Sum-rule bounds on the π polarizability of o-xylylene

o-Xylylene, C₈H₈, is the planar ring C(CH₂)–C(CH₂)–CH–CH–CH–CH, numbered 1 to 6 in that order, with C7 on C1 and C8 on C2. The ring atoms lie on a circle in the yz plane, with z pointing from its centre to the middle of C1–C2 and numbers increasing from +z towards +y, and outside bonds are radial (120° angles within substituents). Its bonds, and their symmetric copies, are C1–C2 = 1.52, C2–C3 = 1.46, C3–C4 = 1.36, C4–C5 = 1.45, C1–C7 = 1.36 and C–H = 1.09 Å. Ĥ is the Coulomb Hamiltonian of 8 π electrons (48 more are frozen) in 8 orbitals: π₁² π₂² π₃² π₄² of Hartree–Fock (RHF) in cc-pVDZ, and the 4 virtual π combinations closest to the STO-3G space. Its rounded integrals define a finite-basis problem, not the continuum one. Energies are in Eh, with totals counted from E(RHF) = −307.559 Eh. The Fock levels are π₁ −0.504 (18% each on C1 and C2), π₂ −0.387 (19% each on C3 and C6), π₃ −0.386 (21% each on C4 and C5), π₄ −0.261 (22% each on C7 and C8), π₅ 0.143 (21% each on C7 and C8), π₆ 0.299 (20% each on C3 and C6), π₇ 0.301 (21% each on C4 and C5) and π₈ 0.472 (19% each on C1 and C2). Percentages are uncertified weights of orbitals on atoms and, below, of vectors in excitations i → a of the RHF determinant (only the largest are listed).

ψ is the lowest of 900 ¹A₁ states (in C₂v). An excited state n, at ω above it, has strength s = |⟨n|Z|ψ⟩|², where Z sums the electrons' coordinates. Bound α_zz = 2Σs/ω, and likewise α_yy, in atomic units, from the sums m_k = Σsωᵏ, which are expectation values in ψ, and a sharp floor under ω. Bounds are rounded outwards. Widths are taken from the printed bounds; other table entries, intermediate steps and diagnostics use unrounded values.

Z takes ψ into 899 excited ¹A₁ states, as 43% π₃ → π₅ and 42% π₄ → π₇. The lowest (31% π₄² → π₅²) has ω ≥ Δ = 0.249. Both ψ and Δ come from an untimed diagonalization, and are then verified. The sums are m₀ = 7.35812, m₁ = 3.16699, m₂ = 1.38796 and m₃ = 0.628103. Putting every ω at Δ gives Unsöld's α_zz ≤ 2m₀/Δ = 14.716/0.249 ≈ 59.2. The mean is a₁ = m₁/m₀ = 0.43041, so by convexity α_zz ≥ 14.716/0.43041 ≈ 34.1. With the variance b₁² = m₂/m₀ − a₁² ≈ 0.00338, the worst case is a 2×2 matrix with elements a₁, b₁ and a* that has one level at Δ. That needs a* = 0.249 + 0.00338/(0.43041 − 0.249) ≈ 0.2676, so α_zz ≤ 14.716/(0.43041 − 0.00338/0.2676) ≈ 35.3. From m₃ the true element is a₂ ≈ 0.8049, and 14.716/(0.43041 − 0.00338/0.8049) ≈ 34.52 is a lower bound again. In general the sums through m_2k fix k Lanczos steps, and α_zz = 2m₀/(a₁ − b₁²/(a₂ − b₂²/…)). As the derivatives of 1/ω alternate in sign, this is too low when cut off after a_k (Gauss), and too high when closed by the a* that puts a pole at Δ (Radau):
k | a_k | b_k | a* | α_zz ≥ | ≤ | width/middle
1 | 0.4304 | 0.05813 | 0.2676 | 34.1 | 35.3 | 3.5%
2 | 0.8049 | 0.2624 | 0.3771 | 34.52 | 34.63 | 0.32%
3 | 0.9872 | 0.3968 | 0.5070 | 34.560 | 34.578 | 0.052%
4 | 1.053 | 0.4973 | 0.7016 | 34.5670 | 34.5714 | 0.013%

The 4 steps take 4 ms. At k = 2, Gauss puts the rounded strengths 7.193 at 0.422 and 0.165 at 0.814, and Radau 0.143 at 0.249, 7.136 at 0.428 and 0.079 at 0.935. The uncertified spectrum's main lines are 0.257 at 0.400 (15% π₃ → π₆), 6.57 at 0.420 (45% π₄ → π₇) and 0.180 at 0.584 (26% π₁ → π₆). Radau's pole at Δ gives 3.3% of its bound, but the real level only 0.39% of α_zz. The upper side has 58% of the unrounded slack. The oscillator strengths sum to 2m₁ = 6.33, against 8 active electrons.

Y takes ψ into 864 excited ¹B₂ states, as 47% π₄ → π₅ and 39% π₂ → π₆. The lowest (42% π₄ → π₅) has ω ≥ Δ = 0.282. Here m₀ = 4.201, so α_yy ≤ 8.402/0.282 ≈ 29.8, and then:
k | a_k | b_k | a* | α_yy ≥ | ≤ | width/middle
1 | 0.3974 | 0.1182 | 0.4031 | 21.1 | 23.2 | 9.5%
2 | 0.5028 | 0.2363 | 0.8419 | 22.73 | 23.00 | 1.2%
3 | 1.052 | 0.3520 | 0.8720 | 22.935 | 22.972 | 0.16%

By each table's last row, the difference α_zz − α_yy lies in [11.5950, 11.6364], and its sign is settled at k = 1. At a frequency ν < 0.249, 2/ω becomes 1/(ω − ν) + 1/(ω + ν). At k = 4, the ν² coefficient of α_zz lies in [194.45, 195.08], and α_zz(ν) in:
ν | k = 1 | k = 2 | k = 4
0.075 | [35.2, 36.7] | [35.64, 35.80] | [35.6972, 35.7059]
0.15 | [38.9, 42.1] | [39.48, 39.94] | [39.588, 39.632]
0.22 | [46.2, 64.2] | [47.3, 50.7] | [47.59, 48.11]